Bounding an observable with 2-RDM conditions: 6 electrons in 5 orbitals of hydrazoic acid with its N1–H bond stretched to 1.60 Å

Hydrazoic acid (HN₃, SMILES N=[N+]=[N-], with its heavy atoms numbered from the left), with its N1–H bond stretched from 1.00 to 1.60 Å. Bond lengths in Å: N1–N2 1.19; N2–N3 1.12. We keep 6 electrons in 5 localized RHF/cc-pVDZ orbitals, and freeze the other 16. Filled in the mean field: 1 = σ(N1–N2), 2 = π(N2–N3), 3 = π(N1–N2). Empty: 4 = π*(N1–N2–N3), 5 = σ*(N1–N2).

H = Σ h_pq E_pq + ½ Σ (pq|rs)(E_pq E_rs − δ_qr E_ps), where E_pq = a_p†a_q + b_p†b_q, and a and b annihilate up and down electrons. Our bounds are for this finite model, defined by these rounded integrals, with h_pq = h_qp, (pq|rs) = (qp|rs) = (rs|pq) and all others zero. All energies are in millihartree.
h11 = −4133, h22 = −2634, h33 = −2833, h44 = −2450, h55 = −2479, h15 = 78, h23 = −302, h24 = 372, h34 = 57
(11|11) = 893, (11|22) = 413, (11|33) = 595, (11|44) = 537, (11|55) = 802, (22|22) = 585, (22|33) = 332, (22|44) = 506, (22|55) = 389, (33|33) = 570, (33|44) = 452, (33|55) = 605, (44|44) = 534, (44|55) = 529, (55|55) = 805
(12|12) = 14, (13|13) = 67, (14|14) = 29, (15|15) = 178, (23|23) = 29, (24|24) = 135, (25|25) = 10, (34|34) = 118, (35|35) = 36, (45|45) = 36
(11|15) = −31, (11|23) = 71, (11|24) = −139, (11|34) = 2, (22|15) = −81, (22|23) = 6, (22|24) = 40, (22|34) = −111, (33|15) = 60, (33|23) = 25, (33|24) = −85, (33|34) = 87, (44|15) = −54, (44|23) = 28, (44|24) = −38, (44|34) = −48, (55|15) = 25, (55|23) = 53, (55|24) = −131, (55|34) = 48
(12|13) = 22, (12|14) = −18, (12|25) = −11, (12|35) = −8, (12|45) = 18, (13|14) = −16, (13|25) = −18, (13|35) = 18, (13|45) = 43, (14|25) = 14, (14|35) = 23, (14|45) = −18, (15|23) = −34, (15|24) = 33, (15|34) = 106, (23|24) = −57, (23|34) = −20, (24|34) = −7, (25|35) = 5, (25|45) = −17, (35|45) = 5

We want two-sided bounds on A = d1, the probability that σ(N1–N2) is doubly occupied, in the lowest singlet. Which conditions matter for it? The variational 2-RDM (two-electron reduced density matrix) lower bound, or bootstrap, is a semidefinite program. Its unknowns are the one- and two-body moments (expectation values), and it minimizes ⟨H⟩ under conditions that the true state meets. The moments that it finds, the minimizer, need not be those of any state. They can be taken real, and averaged over spin rotations and the changes of orbitals' signs that leave H unchanged. We start with the sum rules ⟨N⟩ = 6, ⟨E_pq N⟩ = 6⟨E_pq⟩ and ⟨S²⟩ = 0, and with ⟨O†O⟩ ≥ 0 for every O that removes two electrons (the P condition), adds two (Q) or moves one (G). To bound A, we minimize ⟨A⟩ or ⟨−A⟩ instead, with the ceiling ⟨H⟩ ≤ −12068.79, which is just above the energy of the trial state. At each step we try further conditions, going on to larger ones, up to a limit, if none gains much. We shortlist them by their results, and from that list keep the cheapest that narrows the range at least two thirds as much as the best. Tables also give the gain in the energy bound.

For orbital 1, say, n1 = E11, m1 = 2 − n1, S1 is its spin, and z1, s1 and d1 project on zero, single and double occupation. A configuration lists the number of electrons in each orbital. We compare with a trial state, here the lowest singlet eigenvector, at −12068.802. Its main configurations, with their weights rounded down, are 22200 95.8%, 20220 1.4%, 22020 1.2%, 12111 0.59%, 21120 0.35%, 02202 0.25%. Numbers are computed in floating point unless they are called proved. Proved bounds are rounded outwards. Unproved energies and gains can be off by 1 in their last digit, as we round them so that they add up. Working uses the printed numbers, an expectation value given without working uses the unrounded moments, and a 0 may be a small number rounded.

The trial state has ⟨A⟩ = 0.99049. Adding λA to H, made Hermitian, would change its energy by λ⟨A⟩ − ½χλ² to second order, with χ = 0.00755 per hartree. So actual states with a small extra energy g can shift ⟨A⟩ by about √(2χg). P, Q and G bound the energy by −12070.272, which is g = 1.482 below the ceiling, and that suggests a range of ±0.00473. Diagonalizing H + λA for all λ shows that actual singlet states within that g shift it by −0.00535 and +0.00412 at most.

Step 1. The range is 0.98510 to 0.99490, a width of 0.00980. We always look at the end that is further from the trial state's value. Here that is the lower end, the minimizer of ⟨A⟩. We show a few of the moments, rounded, in units of 10⁻⁴. We mostly pick ones that differ a lot from the trial state's, or that A or a test below depends on.
moment | meaning | trial state | minimizer
d1 | σ(N1–N2) doubly occupied | 9905 | 9851
d5 | σ*(N1–N2) doubly occupied | 30 | 48
m1 | holes in σ(N1–N2) | 122 | 190
n5 | electrons in σ*(N1–N2) | 127 | 198
m1n5 | holes in σ(N1–N2) times electrons in σ*(N1–N2) | 173 | 280
E51 | an electron from σ(N1–N2) to σ*(N1–N2) | 198 | 292
E51E43 | electrons from σ(N1–N2) to σ*(N1–N2) and from π(N1–N2) to π*(N1–N2–N3) | −1429 | −1813
Against the trial state, the minimizer changes the terms of H that move no electrons by +14.57. Among the others, it saves most on moving two electrons from σ(N1–N2) and π(N1–N2) to π*(N1–N2–N3) and σ*(N1–N2) (−8.06), then a pair from σ(N1–N2) to σ*(N1–N2) (−3.98).

In the first two steps we search separately for broken equations ⟨[H, E_pq]⟩ = 0, and may reserve a numbered test for one of them, even if other kinds of test promise more. To find the other numbered tests, we scan thousands of simple inequalities at the minimizer, and pick a few that it breaks, favouring short ones with a large estimated gain.

(1) An eigenstate's energy doesn't change to first order when σ*(N1–N2) is rotated into σ(N1–N2), so ⟨[H, E15]⟩ = 0. We write out the commutator's largest terms, with the moments as plain numbers, and add the others last.
⟨[H, E15]⟩ = ⟨−1926 E51 − 358 E43 − 46 E51E43 − 56 E51² + 90 n4 − 151 m2 + 102 m3 + …⟩ = −1926(0.0292) − 358(−0.0529) − 46(−0.1813) − 56(−0.1243) + 90(0.0756) − 151(0.0343) + 102(0.0421) + 1.36 ≈ −14.72, which is impossible.

(2) An odd number of electrons in σ(N1–N2), π*(N1–N2–N3) and σ*(N1–N2) leaves a net spin. With Y = m1 + n4 − n5 − 1 and T = S1 + S4 + S5, Y + 2Tz is odd, so its square is at least 1, and averaging over rotations gives 3Y² + 4T² ≥ 3.
⟨Y²⟩ = ⟨1 − m1 − n4 + 3 n5 + 2 z1 + 2 d4 + 2 d5 + 2 m1n4 − 2 m1n5 − 2 n4n5⟩ = 10000 − 190 − 756 + 3(198) + 2(41) + 2(320) + 2(48) + 2(132) − 2(280) − 2(152) = 9866
⟨T²⟩ = ⟨¾ s1 + ¾ s4 + ¾ s5 + 2 S1·S4 + 2 S1·S5 + 2 S4·S5⟩ = ¾(108) + ¾(116) + ¾(101) + 2(21) + 2(−66) + 2(−37) ≈ 80
⟨3Y² + 4T² − 3⟩ = 3(9866) + 4(80) − 30000 = −82, which is impossible. The trial state gives 101.

(3) W = 3 S1·S5 − 5 S3·S5 vanishes unless σ*(N1–N2) has an unpaired electron. If only orbital 1 has one too, W ≥ −9/4, and if only 3 has, W ≥ −5/4. If both have, W is −½ in the quartet and −3 or 4 in the doublets. So W ≥ −3 s5.
⟨3 s5 + 3 S1·S5 − 5 S3·S5⟩ = 3(101) + 3(−66) − 5(26) = −25, which is impossible. The trial state gives 9.3.

Erdahl's T1 condition is ⟨O†O + OO†⟩ ≥ 0 for any sum O of products of three annihilators. The three-body terms cancel. T2 is like T1, but for products of a creator followed by two annihilators. T2′ extends T2 by letting each of its two squares add its own single annihilators, on any of the same orbitals, to O. Braces limit O to some orbitals. Three sets in braces give the orbitals for each of O's three factors. Doublet or quartet limits O to that spin. We can ask that a few orbitals have a positive reduced density matrix, with only the electron numbers and spins that the other orbitals can complete. Its higher moments are new unknowns, shared with any other condition on those orbitals. The Brillouin conditions are ⟨[H, E_pq]⟩ = 0, which holds in any eigenstate.
A condition's cost is its number of Lagrange multipliers: one for an equation or inequality, and r(r + 1)/2 for each spin block with r rows, which makes 1000 for P, Q and G.
To search for good orbitals for a type of condition, we estimate the gains of many choices for the end that we look at, solve with up to three of the most promising, and list the best for that end. Other candidates may just take the orbitals of a numbered test. In all we solve with 19 conditions, and list 10. From a long list like this one we also drop some at random, but never the best of all for that end.
condition | cost | energy gain | least ⟨A⟩ | greatest ⟨A⟩ | width
(1) alone | 1 | 0.000 | 0.98519 | 0.99485 | 0.00966
(2) alone | 1 | 0.039 | 0.98514 | 0.99488 | 0.00974
(3) alone | 1 | 0.056 | 0.98516 | 0.99485 | 0.00969
T1 on {1,5} | 3 | 0.000 | 0.98511 | 0.99490 | 0.00979
Brillouin conditions | 10 | 0.000 | 0.98520 | 0.99484 | 0.00964
(2) for every choice of orbitals | 30 | 0.039 | 0.98514 | 0.99488 | 0.00974
T1 on {1,3,5} | 37 | 0.219 | 0.98543 | 0.99453 | 0.00910
quartet T2 on {2,4,5}†{1,5}{4,5} | 45 | 0.221 | 0.98544 | 0.99471 | 0.00927
density matrix of {1,3,5} | 91 | 0.408 | 0.98574 | 0.99404 | 0.00830
T2′ on {2,3,4}†{1}{5} | 142 | 0.091 | 0.98518 | 0.99477 | 0.00959
The Brillouin conditions close 0% of the energy gap, and 2% of the range. We keep the density matrix of {1,3,5}.

Step 2. We look at the lower end, the minimizer of ⟨A⟩. The unit is now 10⁻⁵.
moment | meaning | trial state | minimizer
d1 | σ(N1–N2) doubly occupied | 99049 | 98574
d5 | σ*(N1–N2) doubly occupied | 298 | 437
n5 | electrons in σ*(N1–N2) | 1274 | 1905
m3n4 | holes in π(N1–N2) times electrons in π*(N1–N2–N3) | 6386 | 7101
E51E43 | electrons from σ(N1–N2) to σ*(N1–N2) and from π(N1–N2) to π*(N1–N2–N3) | −14288 | −17907

(4) This tests the amplitude for moving an electron from π(N1–N2) to π*(N1–N2–N3) with the T2 operators u = E14a3, v = E13a3 and w = E13a4, writing (u,v) for ⟨u†v + vu†⟩.
(u,u) = ⟨m3 − ½ m1m3 + ½ m1n4 − ½ m3n4 − 2 S1·S4⟩ = 123
(v,v) = ⟨½ m1 + z3 − ½ m1m3⟩ = 1701
(w,w) = ⟨m3 − ½ m1m3 + ½ m1n4 − ½ m3n4 − 2 S1·S3⟩ = 1252
(u,v) = ⟨−½ E43m3 + ½ E41E13⟩ = −464
(u,w) = ⟨−½ m3 + ¼ m1m3 − ¼ m1n4 + ¼ m3n4 + S1·S3 + S1·S4 − S3·S4⟩ = 294
(v,w) = ⟨−½ E43m3 + ½ E43m1 − ½ E41E13⟩ = −526
For O = 8u + 2v − w, (O,O) = 64(123) + 4(1701) + 1252 + 32(−464) − 16(294) − 4(−526) = −1520, which is impossible. The trial state gives 8335.

(5) W = 8 S1·S5 + 5 S4·S5 vanishes unless σ*(N1–N2) has an unpaired electron. If only orbital 1 has one too, W ≥ −6, and if only 4 has, W ≥ −15/4. If both have, W is 13/4 in the quartet and −27/4 or ¼ in the doublets. So W ≥ −(27/4) s5.
⟨(27/4) s5 + 8 S1·S5 + 5 S4·S5⟩ = (27/4)(1032) + 8(−664) + 5(−352) = −106, which is impossible. The trial state gives 48.

We solve with 23 conditions, and list 10.
condition | cost | energy gain | least ⟨A⟩ | greatest ⟨A⟩ | width
(4) with any coefficients | 6 | 0.000 | 0.98574 | 0.99404 | 0.00830
Brillouin conditions | 10 | 0.003 | 0.98582 | 0.99398 | 0.00816
doublet T1 on {5}{2,3}{3,4} | 28 | 0.003 | 0.98580 | 0.99404 | 0.00824
(5) for every choice of orbitals | 60 | 0.014 | 0.98577 | 0.99404 | 0.00827
T2′ on {1,2} | 81 | 0.000 | 0.98574 | 0.99404 | 0.00830
density matrix of {1,3,4} | 91 | 0.147 | 0.98615 | 0.99383 | 0.00768
T2 on {1,4,5}†{5}{1,2,3} | 216 | 0.069 | 0.98597 | 0.99398 | 0.00801
doublet T1 on {1,5}{1,2,3,4}{2,3,4,5} | 528 | 0.533 | 0.98719 | 0.99309 | 0.00590
T1 on {1,5}{1,2,3,4}{2,3,4,5} | 573 | 0.533 | 0.98719 | 0.99309 | 0.00590
quartet T2 on {1,2,3,4}†{1,2,4}{2,3,4,5} | 666 | 0.745 | 0.98783 | 0.99240 | 0.00457
We keep quartet T2 on {1,2,3,4}†{1,2,4}{2,3,4,5}.

Step 3. We look at the lower end, the minimizer of ⟨A⟩. The unit is now 10⁻⁴.
moment | meaning | trial state | minimizer
d1 | σ(N1–N2) doubly occupied | 9905 | 9878
m1 | holes in σ(N1–N2) | 122 | 154
n5 | electrons in σ*(N1–N2) | 127 | 160
E51² | a pair from σ(N1–N2) to σ*(N1–N2) | −1020 | −1106
E51E43 | electrons from σ(N1–N2) to σ*(N1–N2) and from π(N1–N2) to π*(N1–N2–N3) | −1429 | −1647

We solve with 18 conditions, and list 10.
condition | cost | energy gain | least ⟨A⟩ | greatest ⟨A⟩ | width
Brillouin conditions | 10 | 0.000 | 0.98787 | 0.99236 | 0.00449
density matrix of {1,2} | 15 | 0.000 | 0.98783 | 0.99240 | 0.00457
T1 on {1,2,3} | 37 | 0.000 | 0.98783 | 0.99240 | 0.00457
T1 on {5}{1,5}{2,3,4} | 51 | 0.000 | 0.98783 | 0.99240 | 0.00457
T1 on {1,2,3,4} | 220 | 0.000 | 0.98783 | 0.99239 | 0.00456
density matrices of {1,2,3}, {1,2,4} and {1,2,5} | 273 | 0.003 | 0.98784 | 0.99239 | 0.00455
density matrix of {1,3,4,5} | 475 | 0.153 | 0.98866 | 0.99195 | 0.00329
quartet T2 on {1,2,4,5}†{1,3,4,5}{2,3,4,5} | 820 | 0.056 | 0.98806 | 0.99222 | 0.00416
all of T1 | 875 | 0.077 | 0.98817 | 0.99215 | 0.00398
T2 on {1,2,3,4,5}†{5}{1,2,3,4} | 1030 | 0.005 | 0.98785 | 0.99238 | 0.00453
We keep the density matrix of {1,3,4,5}.

For comparison, we add whole conditions to P, Q and G in place of ours.
condition | cost | energy gap | width | width with the Brillouin conditions too
all of T1 | 875 | 0.404 | 0.00513 | 0.00505
all of T2′ | 10455 | 0.031 | 0.00160 | 0.00158

For the conditions that we kept, the Lagrange multipliers write A and −A as constants plus terms with nonnegative expectation values (sum-of-squares certificates, too long to print). Rounding them and the trial state, checking in exact arithmetic and rounding the result outwards proves 0.98866 ≤ ⟨A⟩ ≤ 0.99195.